A lower bound worked in full for H₂AsSeH, (4e, 4o)

The model geometry is Cs, with these bond lengths in Å: As–Se 2.38; As–H1, As–H2 1.52; Se–H3 1.47. Angles: H1–As–Se 95°, H3–Se–As 92°. Dihedral: H1–As–Se–H3 134°. H is the Coulomb Hamiltonian of 4 electrons in the 4 natural orbitals of a ¹A′ CASSCF/cc-pVDZ solution, with 33 inner orbitals (24 a′, 9 a″) kept full.

Orbitals (Cs labels; main atomic weights):
1 (a′): σ(As–H); As 4p 52%, H1/H2 1s 44%
2 (a″): σ(As–H); H1/H2 1s 54%, As 4p 43%
3 (a″): σ*(As–H); As 4p 52%, H1/H2 1s 44%
4 (a′): σ*(As–H); H1/H2 1s 48%, As 4p 33%

With E_pq = Σ_σ a†_pσ a_qσ, and leaving out the constant energy of the nuclei and inner orbitals, H = Σ h_pq E_pq + ½ Σ (pq|rs)(E_pq E_rs − δ_qr E_ps). The integrals below, rounded to whole millihartrees (mEh), define this finite model, whose lower bounds say nothing about the continuum. Those not related to them by permutation symmetry are zero.
h₁₁ = −1664, h₂₂ = −1610, h₃₃ = −1041, h₄₄ = −1067, h₁₄ = −5, h₂₃ = 61
(11|11) = 424, (22|22) = 418, (33|33) = 411, (44|44) = 467, (11|22) = 404, (11|33) = 385, (11|44) = 431, (22|33) = 400, (22|44) = 420, (33|44) = 411
(12|12) = 113, (13|13) = 56, (14|14) = 79, (23|23) = 86, (24|24) = 77, (34|34) = 111
(11|14) = −7, (11|23) = −44, (12|13) = −65, (12|24) = −74, (12|34) = 103, (13|24) = 63, (13|34) = −71, (14|22) = −32, (14|23) = 63, (14|33) = −30, (14|44) = −27, (22|23) = −37, (23|33) = −25, (23|44) = −62, (24|34) = −83

Enclose its lowest singlet energy E by a trial state and a certificate short enough to check.

Energy bounds are rounded outwards (lower ones down, upper ones up), and floors on eigenvalues and the certificate's constant are rounded down. Gaps come from the printed energies.

The determinant Φ with occupations |2200⟩ has E₀ = 2h₁₁ + 2h₂₂ + (11|11) + (22|22) + 4(11|22) − 2(12|12) = −4316. These orthogonal functions have its spin:
E₃₂²Φ/2, with coupling to Φ (23|23) = 86, lies −2h₂₂ + 2h₃₃ − (22|22) + (33|33) − 4(11|22) + 4(11|33) + 2(12|12) − 2(13|13) = 1169 above it
E₄₁²Φ/2, with coupling to Φ (14|14) = 79, lies −2h₁₁ + 2h₄₄ − (11|11) + (44|44) − 4(11|22) + 4(22|44) + 2(12|12) − 2(24|24) = 1373 above it
E₃₁E₄₂Φ, with squared norm 4 and coupling to Φ 4(13|24) − 2(14|23) = 126
E₄₂²Φ/2, with coupling to Φ (24|24) = 77
E₃₁²Φ/2, with coupling to Φ (13|13) = 56
On Φ and these, H − E₀ has the lower triangle [0; 86, 1169; 79, 0, 1373; 126, −332, −332, 5294; 77, 111, 113, 46, 1311; 56, 113, 111, 46, 0, 1271]. The coefficients 1, −0.07, −0.06, −0.03, −0.05, −0.03 give E ≤ −4316 − 20.3227/1.0155 ≤ −4336.01. Full CI, which is numerically exact, gives E ≤ −4347.901, so the correlation energy E₀ − E is 31.901 mEh.

On 4 electrons, H is a sum over pairs of K = (h + h′)/3 + v, where h and h′ act on the pair's two electrons and v is their repulsion. A singlet has on average 3 singlet and 3 triplet pairs. Each costs at least K's lowest eigenvalue for its spin (the D condition). The normalized pair 11 has 2×(−1664)/3 + 424 = −685.3, and 12 has (−1664 − 1610)/3 + 404 ± 113. Here are K's blocks, as rounded lower triangles, each with a floor on its eigenvalues that was proved by exact elimination.
Singlet 11, 14, 22, 23, 33, 44: [−685.3; −12.3, −400.3; 113.0, −104.7, −655.3; −91.9, 166.0, −23.6, −397.7; 56.0, −100.4, 86.0, −6.6, −283.0; 79.0, −40.5, 77.0, −117.4, 111.0, −244.3] ≥ −810.9
Singlet 12, 13, 24, 34: [−574.3; −88.7, −460.7; −107.7, 166.0, −395.3; 126.0, −102.7, −124.7, −180.7] ≥ −637.2
Triplet 12, 13, 24, 34: [−800.3; 41.3, −572.7; −40.3, 40.0, −549.3; 0, −39.3, 41.3, −402.7] ≥ −816.5
Triplet 14, 23: [−558.3; 40.0, −569.7] ≥ −604.5
So E ≥ −3×810.9 − 3×816.5 = −4882.2, a gap of 1675% of the correlation energy.

Holes give the Q condition. The full shell has the Fock elements F₁₁ = −1664 + 424 + 2×404 − 113 + 2×385 − 56 + 2×431 − 79 = 952, F₂₂ = −1610 + 418 + 2×404 − 113 + 2×400 − 86 + 2×420 − 77 = 980, F₃₃ = −1041 + 411 + 2×385 − 56 + 2×400 − 86 + 2×411 − 111 = 1509, F₄₄ = −1067 + 467 + 2×431 − 79 + 2×420 − 77 + 2×411 − 111 = 1657, F₁₄ = −18 and F₂₃ = −65, and the energy tr(h + F) = −284. Its 4 holes have −F for h and the same repulsion, and form 3 singlet and 3 triplet pairs.
Singlet 11, 14, 22, 23, 33, 44: [−210.7; −1.4, −359.7; 113.0, −104.7, −235.3; −91.9, 166.0, −21.7, −343.7; 56.0, −100.4, 86.0, −4.7, −595.0; 79.0, −29.7, 77.0, −117.4, 111.0, −637.7] ≥ −765.5
Singlet 12, 13, 24, 34: [−127.0; −87.3, −379.3; −100.0, 166.0, −382.0; 126.0, −95.0, −123.3, −533.3] ≥ −611.6
Triplet 12, 13, 24, 34: [−353.0; 42.7, −491.3; −48.0, 40.0, −536.0; 0, −47.0, 42.7, −755.3] ≥ −774.5
Triplet 14, 23: [−517.7; 40.0, −515.7] ≥ −556.8
So E ≥ −284 − 3×765.5 − 3×774.5 = −4904.0, a gap of 1743%.

Subtracting squares first does better. Let γ_pq = ⟨E_pq⟩ and Γ_pq,rs = Σ_στ ⟨a†_pσ a†_qτ a_sτ a_rσ⟩ = Γ_qp,sr = Γ_rs,pq in a real state, so that ⟨H⟩ = Σ h_pq γ_pq + ½ Σ (pr|qs) Γ_pq,rs. ‖B‖² is ⟨B†B⟩ summed over any spin components, P†_pq = a†_p↑a†_q↓ + a†_q↑a†_p↓ (one term if p = q), and σ_pq = a†_p σ a_q with Pauli's matrices.
s₁ = ‖P†₁₂ − 0.88P†₁₃ − 0.79P†₂₄ + 0.11P†₃₄‖² = 4.8212 − 1.7744γ₁₁ − 1.6241γ₂₂ − 0.7865γ₃₃ − 0.6362γ₄₄ + 1.7736γ₁₄ + 1.9338γ₂₃ + Γ₁₂,₁₂ + Γ₁₂,₂₁ + 0.7744Γ₁₃,₁₃ + 0.7744Γ₁₃,₃₁ + 0.6241Γ₂₄,₂₄ + 0.6241Γ₂₄,₄₂ + 0.0121Γ₃₄,₃₄ + 0.0121Γ₃₄,₄₃ − 1.76Γ₁₂,₁₃ − 1.58Γ₁₂,₂₄ − 1.76Γ₁₂,₃₁ + 0.22Γ₁₂,₃₄ − 1.58Γ₁₂,₄₂ + 0.22Γ₁₂,₄₃ + 1.3904Γ₁₃,₂₄ − 0.1936Γ₁₃,₃₄ + 1.3904Γ₁₃,₄₂ − 0.1936Γ₁₃,₄₃ − 0.1738Γ₂₄,₃₄ − 0.1738Γ₂₄,₄₃
s₂ = ‖P†₂₂ + 0.96P†₁₁ + 0.15P†₄₄ + 0.12P†₃₃‖² = 1.9585 − 0.9216γ₁₁ − γ₂₂ − 0.0144γ₃₃ − 0.0225γ₄₄ + 0.4608Γ₁₁,₁₁ + 0.5Γ₂₂,₂₂ + 0.0072Γ₃₃,₃₃ + 0.01125Γ₄₄,₄₄ + 0.96Γ₁₁,₂₂ + 0.1152Γ₁₁,₃₃ + 0.144Γ₁₁,₄₄ + 0.12Γ₂₂,₃₃ + 0.15Γ₂₂,₄₄ + 0.018Γ₃₃,₄₄
s₃ = ‖P†₁₂ + 0.95P†₁₃ + 0.22P†₂₄ + 0.09P†₃₄‖² = 3.918 − 1.9025γ₁₁ − 1.0484γ₂₂ − 0.9106γ₃₃ − 0.0565γ₄₄ − 0.611γ₁₄ − 1.9396γ₂₃ + Γ₁₂,₁₂ + Γ₁₂,₂₁ + 0.9025Γ₁₃,₁₃ + 0.9025Γ₁₃,₃₁ + 0.0484Γ₂₄,₂₄ + 0.0484Γ₂₄,₄₂ + 0.0081Γ₃₄,₃₄ + 0.0081Γ₃₄,₄₃ + 1.9Γ₁₂,₁₃ + 0.44Γ₁₂,₂₄ + 1.9Γ₁₂,₃₁ + 0.18Γ₁₂,₃₄ + 0.44Γ₁₂,₄₂ + 0.18Γ₁₂,₄₃ + 0.418Γ₁₃,₂₄ + 0.171Γ₁₃,₃₄ + 0.418Γ₁₃,₄₂ + 0.171Γ₁₃,₄₃ + 0.0396Γ₂₄,₃₄ + 0.0396Γ₂₄,₄₃
s₄ = ‖P†₁₄ + 0.78P†₂₃ − 0.62P†₂₂ − 0.07P†₃₃‖² = 3.6061 − γ₁₁ − 0.9928γ₂₂ − 0.6133γ₃₃ − γ₄₄ + 1.0764γ₂₃ + Γ₁₄,₁₄ + Γ₁₄,₄₁ + 0.1922Γ₂₂,₂₂ + 0.6084Γ₂₃,₂₃ + 0.6084Γ₂₃,₃₂ + 0.00245Γ₃₃,₃₃ − 1.24Γ₁₄,₂₂ + 1.56Γ₁₄,₂₃ + 1.56Γ₁₄,₃₂ − 0.14Γ₁₄,₃₃ − 0.9672Γ₂₂,₂₃ + 0.0434Γ₂₂,₃₃ − 0.1092Γ₂₃,₃₃
s₅ = ‖P†₂₃ + 0.73P†₁₄ − 0.66P†₁₁ − 0.07P†₄₄‖² = 3.5063 − 0.9685γ₁₁ − γ₂₂ − γ₃₃ − 0.5378γ₄₄ + 1.0658γ₁₄ + 0.2178Γ₁₁,₁₁ + 0.5329Γ₁₄,₁₄ + 0.5329Γ₁₄,₄₁ + Γ₂₃,₂₃ + Γ₂₃,₃₂ + 0.00245Γ₄₄,₄₄ − 0.9636Γ₁₁,₁₄ − 1.32Γ₁₁,₂₃ + 0.0462Γ₁₁,₄₄ + 1.46Γ₁₄,₂₃ + 1.46Γ₁₄,₃₂ − 0.1022Γ₁₄,₄₄ − 0.14Γ₂₃,₄₄
s₆ = ‖σ₂₃ + 0.94σ₁₄ − 0.13σ₃₂ − 0.13σ₄₁‖² = 0.0507γ₁₁ + 0.0507γ₂₂ + 3γ₃₃ + 2.6508γ₄₄ − 1.801Γ₁₄,₁₄ − 0.9005Γ₁₄,₄₁ − 2.0338Γ₂₃,₂₃ − 1.0169Γ₂₃,₃₂ + 0.7332Γ₁₁,₄₄ + 1.0088Γ₁₂,₃₄ + 0.5044Γ₁₂,₄₃ − 3.8276Γ₁₃,₂₄ − 1.9138Γ₁₃,₄₂ + 0.78Γ₂₂,₃₃
s₇ = ‖σ₂₄ + 0.88σ₁₃ − 0.11σ₄₂ − 0.08σ₃₁‖² = 0.0192γ₁₁ + 0.0363γ₂₂ + 2.3232γ₃₃ + 3γ₄₄ − 1.5616Γ₁₃,₁₃ − 0.7808Γ₁₃,₃₁ − 2.0242Γ₂₄,₂₄ − 1.0121Γ₂₄,₄₂ + 0.4224Γ₁₁,₃₃ + 0.3536Γ₁₂,₃₄ + 0.7072Γ₁₂,₄₃ − 3.5552Γ₁₄,₂₃ − 1.7776Γ₁₄,₃₂ + 0.66Γ₂₂,₄₄
s₈ = ‖E₂₃ + 0.51E₁₄ + 0.13E₃₂ + 0.12E₄₁‖² = 0.0144γ₁₁ + 0.0169γ₂₂ + γ₃₃ + 0.2601γ₄₄ + 0.2745Γ₁₄,₄₁ + 1.0169Γ₂₃,₃₂ + 0.1224Γ₁₁,₄₄ + 0.3726Γ₁₂,₄₃ + 1.0512Γ₁₃,₄₂ + 0.26Γ₂₂,₃₃
s₉ = ‖P†₂₄ − 0.55P†₁₃ + 0.3P†₁₂ + 0.02P†₃₄‖² = 2.7858 − 0.3925γ₁₁ − 1.09γ₂₂ − 0.3029γ₃₃ − 1.0004γ₄₄ − 0.578γ₁₄ + 0.29γ₂₃ + 0.09Γ₁₂,₁₂ + 0.09Γ₁₂,₂₁ + 0.3025Γ₁₃,₁₃ + 0.3025Γ₁₃,₃₁ + Γ₂₄,₂₄ + Γ₂₄,₄₂ + 0.0004Γ₃₄,₃₄ + 0.0004Γ₃₄,₄₃ − 0.33Γ₁₂,₁₃ + 0.6Γ₁₂,₂₄ − 0.33Γ₁₂,₃₁ + 0.012Γ₁₂,₃₄ + 0.6Γ₁₂,₄₂ + 0.012Γ₁₂,₄₃ − 1.1Γ₁₃,₂₄ − 0.022Γ₁₃,₃₄ − 1.1Γ₁₃,₄₂ − 0.022Γ₁₃,₄₃ + 0.04Γ₂₄,₃₄ + 0.04Γ₂₄,₄₃

In ⟨H⟩ − 95.5s₁ − 115s₂ − 26.9s₃ − 104s₄ − 85s₅ − 52.4s₆ − 63.7s₇ − 9s₈ − 4s₉, these coefficients change:
constant: −4.8212×95.5 − 1.9585×115 − 3.918×26.9 − 3.6061×104 − 3.5063×85 − 2.7858×4 ≥ −1475.26
γ₁₁: −1664 + 1.7744×95.5 + 0.9216×115 + 1.9025×26.9 + 104 + 0.9685×85 − 0.0507×52.4 − 0.0192×63.7 − 0.0144×9 + 0.3925×4 ≈ −1153.5
γ₂₂: −1610 + 1.6241×95.5 + 115 + 1.0484×26.9 + 0.9928×104 + 85 − 0.0507×52.4 − 0.0363×63.7 − 0.0169×9 + 1.09×4 ≈ −1124.21
γ₃₃: −1041 + 0.7865×95.5 + 0.0144×115 + 0.9106×26.9 + 0.6133×104 + 85 − 3×52.4 − 2.3232×63.7 − 9 + 0.3029×4 ≈ −1103.93
γ₄₄: −1067 + 0.6362×95.5 + 0.0225×115 + 0.0565×26.9 + 104 + 0.5378×85 − 2.6508×52.4 − 3×63.7 − 0.2601×9 + 1.0004×4 ≈ −1180.76
γ₁₄: −10 − 1.7736×95.5 + 0.611×26.9 − 1.0658×85 + 0.578×4 ≈ −251.22
γ₂₃: 122 − 1.9338×95.5 + 1.9396×26.9 − 1.0764×104 − 0.29×4 ≈ −123.61
Γ₁₁,₁₁: 212 − 0.4608×115 − 0.2178×85 ≈ 140.5
Γ₁₂,₁₂: 404 − 95.5 − 26.9 − 0.09×4 = 281.24
Γ₁₂,₂₁: 113 − 95.5 − 26.9 − 0.09×4 = −9.76
Γ₁₃,₁₃: 385 − 0.7744×95.5 − 0.9025×26.9 + 1.5616×63.7 − 0.3025×4 ≈ 385.03
Γ₁₃,₃₁: 56 − 0.7744×95.5 − 0.9025×26.9 + 0.7808×63.7 − 0.3025×4 ≈ 6.29
Γ₁₄,₁₄: 431 − 104 − 0.5329×85 + 1.801×52.4 ≈ 376.08
Γ₁₄,₄₁: 79 − 104 − 0.5329×85 + 0.9005×52.4 − 0.2745×9 ≈ −25.58
Γ₂₂,₂₂: 209 − 0.5×115 − 0.1922×104 ≈ 131.51
Γ₂₃,₂₃: 400 − 0.6084×104 − 85 + 2.0338×52.4 ≈ 358.3
Γ₂₃,₃₂: 86 − 0.6084×104 − 85 + 1.0169×52.4 − 1.0169×9 ≈ −18.14
Γ₂₄,₂₄: 420 − 0.6241×95.5 − 0.0484×26.9 + 2.0242×63.7 − 4 ≈ 484.04
Γ₂₄,₄₂: 77 − 0.6241×95.5 − 0.0484×26.9 + 1.0121×63.7 − 4 ≈ 76.57
Γ₃₃,₃₃: 205.5 − 0.0072×115 − 0.00245×104 ≈ 204.42
Γ₃₄,₃₄: 411 − 0.0121×95.5 − 0.0081×26.9 − 0.0004×4 ≈ 409.62
Γ₃₄,₄₃: 111 − 0.0121×95.5 − 0.0081×26.9 − 0.0004×4 ≈ 109.62
Γ₄₄,₄₄: 233.5 − 0.01125×115 − 0.00245×85 ≈ 232
Γ₁₁,₁₄: −14 + 0.9636×85 ≈ 67.91
Γ₁₁,₂₂: 113 − 0.96×115 = 2.6
Γ₁₁,₂₃: −130 + 1.32×85 = −17.8
Γ₁₁,₃₃: 56 − 0.1152×115 − 0.4224×63.7 ≈ 15.85
Γ₁₁,₄₄: 79 − 0.144×115 − 0.0462×85 − 0.7332×52.4 − 0.1224×9 ≈ 18.99
Γ₁₂,₁₃: −88 + 1.76×95.5 − 1.9×26.9 + 0.33×4 = 30.29
Γ₁₂,₂₄: −148 + 1.58×95.5 − 0.44×26.9 − 0.6×4 ≈ −11.35
Γ₁₂,₃₁: −130 + 1.76×95.5 − 1.9×26.9 + 0.33×4 = −11.71
Γ₁₂,₃₄: 126 − 0.22×95.5 − 0.18×26.9 − 1.0088×52.4 − 0.3536×63.7 − 0.012×4 ≈ 24.71
Γ₁₂,₄₂: −64 + 1.58×95.5 − 0.44×26.9 − 0.6×4 ≈ 72.65
Γ₁₂,₄₃: 126 − 0.22×95.5 − 0.18×26.9 − 0.5044×52.4 − 0.7072×63.7 − 0.3726×9 − 0.012×4 ≈ 25.27
Γ₁₃,₂₄: 206 − 1.3904×95.5 − 0.418×26.9 + 3.8276×52.4 + 1.1×4 ≈ 266.94
Γ₁₃,₃₄: −142 + 0.1936×95.5 − 0.171×26.9 + 0.022×4 ≈ −128.02
Γ₁₃,₄₂: 126 − 1.3904×95.5 − 0.418×26.9 + 1.9138×52.4 − 1.0512×9 + 1.1×4 ≈ 77.19
Γ₁₃,₄₃: −60 + 0.1936×95.5 − 0.171×26.9 + 0.022×4 ≈ −46.02
Γ₁₄,₂₂: −148 + 1.24×104 = −19.04
Γ₁₄,₂₃: 206 − 1.56×104 − 1.46×85 + 3.5552×63.7 ≈ 146.13
Γ₁₄,₃₂: 126 − 1.56×104 − 1.46×85 + 1.7776×63.7 ≈ −47.11
Γ₁₄,₃₃: −142 + 0.14×104 = −127.44
Γ₁₄,₄₄: −54 + 0.1022×85 ≈ −45.31
Γ₂₂,₂₃: −74 + 0.9672×104 ≈ 26.59
Γ₂₂,₃₃: 86 − 0.12×115 − 0.0434×104 − 0.78×52.4 − 0.26×9 ≈ 24.47
Γ₂₂,₄₄: 77 − 0.15×115 − 0.66×63.7 ≈ 17.71
Γ₂₃,₃₃: −50 + 0.1092×104 ≈ −38.64
Γ₂₃,₄₄: −166 + 0.14×85 = −154.1
Γ₂₄,₃₄: −124 + 0.1738×95.5 − 0.0396×26.9 − 0.04×4 ≈ −108.63
Γ₂₄,₄₃: −166 + 0.1738×95.5 − 0.0396×26.9 − 0.04×4 ≈ −150.63
Γ₃₃,₄₄: 111 − 0.018×115 = 108.93
Sharing each, unrounded, among its equal moments gives new integrals, and a new K.
Singlet 11, 14, 22, 23, 33, 44: [−488.01; −11.20, −427.59; 2.60, −13.46, −486.45; −12.59, 49.51, −10.33, −402.56; 15.85, −90.11, 24.47, −56.46, −327.12; 18.99, −91.26, 17.71, −108.97, 108.93, −323.18] ≥ −490.36
Singlet 12, 13, 24, 34: [−487.76; −11.31, −361.15; −11.22, 172.07, −207.72; 24.99, −128.89, −150.23, −242.32] ≥ −490.37
Triplet 12, 13, 24, 34: [−468.24; 0.40, −373.74; −0.13, 94.87, −360.85; −0.28, 0.87, 0.40, −461.56] ≥ −468.28
Triplet 14, 23: [−376.43; 96.62, −366.27] ≥ −468.11
So E ≥ −1475.26 − 3×490.37 − 3×468.28 = −4351.21, a gap of 10%, and with the short trial state −4351.21 ≤ E ≤ −4336.01.

What each square buys, with the weights optimized afresh each time:
square | E ≥ with those up to it | E ≥ with all but it
s₁ | −4616 | −4589
s₂ | −4460.5 | −4566
s₃ | −4438.3 | −4404.4
s₄ | −4417.0 | −4411.0
s₅ | −4389.1 | −4395.0
s₆ | −4374.7 | −4375.4
s₇ | −4352.8 | −4374.5
s₈ | −4351.5 | −4352.5
s₉ | −4350.9 | −4351.5

A semidefinite program over all squares of aa, a†a† and a†a (DQG) certifies −4348.528 (a gap of 2.0%, in 0.02 s). Adding T1 and T2′, the sums of two squares of cubic operators whose three-electron terms cancel, gives −4347.902 (exact but for rounding).